Spectral gap of a quantum graph with 13 vertices and 19 wires

The wires are AB, AI, AL, BC, BE, CD, DE, DG, FI, GH, GJ, HI, HK, KM of length 1; BJ, CF, EF, GI, JK of length 3. The Hamiltonian is −d²/dx², with ψ continuous and outgoing slopes that add up to zero at each vertex, so λ₁ = 0. Bound the gap λ₂. How far does it rise when two vertices are merged?

Bounds are rounded outwards (lower ones down, upper ones up). Percentages and ratios come from the printed bounds.

Cutting AL or KM disconnects the graph, so rearrangement compares it only with an interval of the same length 29 (Nicaise): λ₂ ≥ π²/841 ≥ 0.0117.

From above, take ψ linear on each wire, with A = −3, B = −4, C = −5, D = −3, E = −5, F = −5, G = 3, H = 5, I = −1, J = 6, K = 11, L = −4, M = 12.

wire | ℓ | ∫ψ′² | ∫ψ | ∫ψ²
AB | 1 | 1 | −7/2 | 37/3
AI | 1 | 4 | −2 | 13/3
AL | 1 | 1 | −7/2 | 37/3
BC | 1 | 1 | −9/2 | 61/3
BE | 1 | 1 | −9/2 | 61/3
BJ | 3 | 100/3 | 3 | 28
CD | 1 | 4 | −4 | 49/3
CF | 3 | 0 | −15 | 75
DE | 1 | 4 | −4 | 49/3
DG | 1 | 36 | 0 | 3
EF | 3 | 0 | −15 | 75
FI | 1 | 16 | −3 | 31/3
GH | 1 | 4 | 4 | 49/3
GI | 3 | 16/3 | 3 | 7
GJ | 1 | 9 | 9/2 | 21
HI | 1 | 36 | 2 | 7
HK | 1 | 36 | 8 | 67
JK | 3 | 25/3 | 51/2 | 223
KM | 1 | 1 | 23/2 | 397/3
all | 29 | 201 | 5/2 | 2302/3

With its mean removed, λ₂ ≤ 201/(2302/3 − (5/2)²/29) = 69948/266957 ≤ 0.2621.

On all such functions, ∫ψ′² − 0.24∫ψ² has the diagonal (2.76, 2.853, 1.933, 2.76, 1.933, 1.107, 2.853, 2.76, 2.853, 1.107, 1.933, 0.92, 0.92) and the off-diagonals −1.04 for ℓ = 1 and −0.4533 for ℓ = 3. Of its pivots 2.76, 2.46, 1.49, 2.04, 0.475, −0.412, 5.51, 2.56, 5.22, 1.06, 1.37, 0.540, 0.089, one is negative, so these functions' gap exceeds 0.24. The rest of a general ψ vanishes at the vertices, adds its energy without a cross term, and costs at least π²/9. By Cauchy–Schwarz, 1/λ₂ ≤ 1/0.24 + 9/π², so λ₂ ≥ 0.1969. Dividing the wires into equal elements, the same two arguments give:

length | nodes | lower | upper | width/upper | time
1 | 23 | 0.2313 | 0.2370 | 2.4% | 2 ms
1/2 | 52 | 0.2321 | 0.2336 | 0.64% | 5 ms
1/4 | 110 | 0.23233 | 0.23268 | 0.15% | 10 ms
1/8 | 226 | 0.232383 | 0.232469 | 0.037% | 30 ms

On a wire of length ℓ, a solution of energy k² is fixed by its end values, which allows an exact count. The number of levels below k² is Σ⌊kℓ/π⌋ plus the number of negative Gaussian pivots of the vertex matrix with diagonal Σ cot kℓ and off-diagonals −1/sin kℓ.

Here every kℓ is below π, so only the pivots count.

k | pivots, A to M | count
0.48207 | 5.73, 5.05, 3.03, 4.20, 0.858, −2.06, 7.92, 5.15, 8.69, 1.91, 2.56, 1.09, 9.7×10⁻⁵ | 1
0.48208 | 5.73, 5.05, 3.03, 4.20, 0.857, −2.06, 7.92, 5.15, 8.69, 1.91, 2.56, 1.09, −3.5×10⁻⁵ | 2

The count alone gives 0.2323914 ≤ λ₂ ≤ 0.2324012, and its lower bound is 20 times the first one.

Merging is one constraint, so the new gap lies between λ₂ and λ₃. The same count gives λ₃ ≤ 0.4685, and is repeated for eight of the 78 pairs, starting where the trial ψ differs most.

merged | trial ψ at its vertices | new λ₂ ≥ | new λ₂ ≤ | change of midpoint
C with M | −5, 12 | 0.34079 | 0.34081 | +47%
K with L | 11, −4 | 0.29937 | 0.29938 | +29%
F with H | −5, 5 | 0.33406 | 0.33407 | +44%
F with G | −5, 3 | 0.28447 | 0.28448 | +22%
J with K | 6, 11 | 0.24395 | 0.24396 | +5.0%
A with I | −3, −1 | 0.23736 | 0.23737 | +2.1%
B with F | −4, −5 | 0.23455 | 0.23456 | +0.93%
E with F | −5, −5 | 0.23269 | 0.23270 | +0.13%

Among these, the largest rise is 47%, for C with M.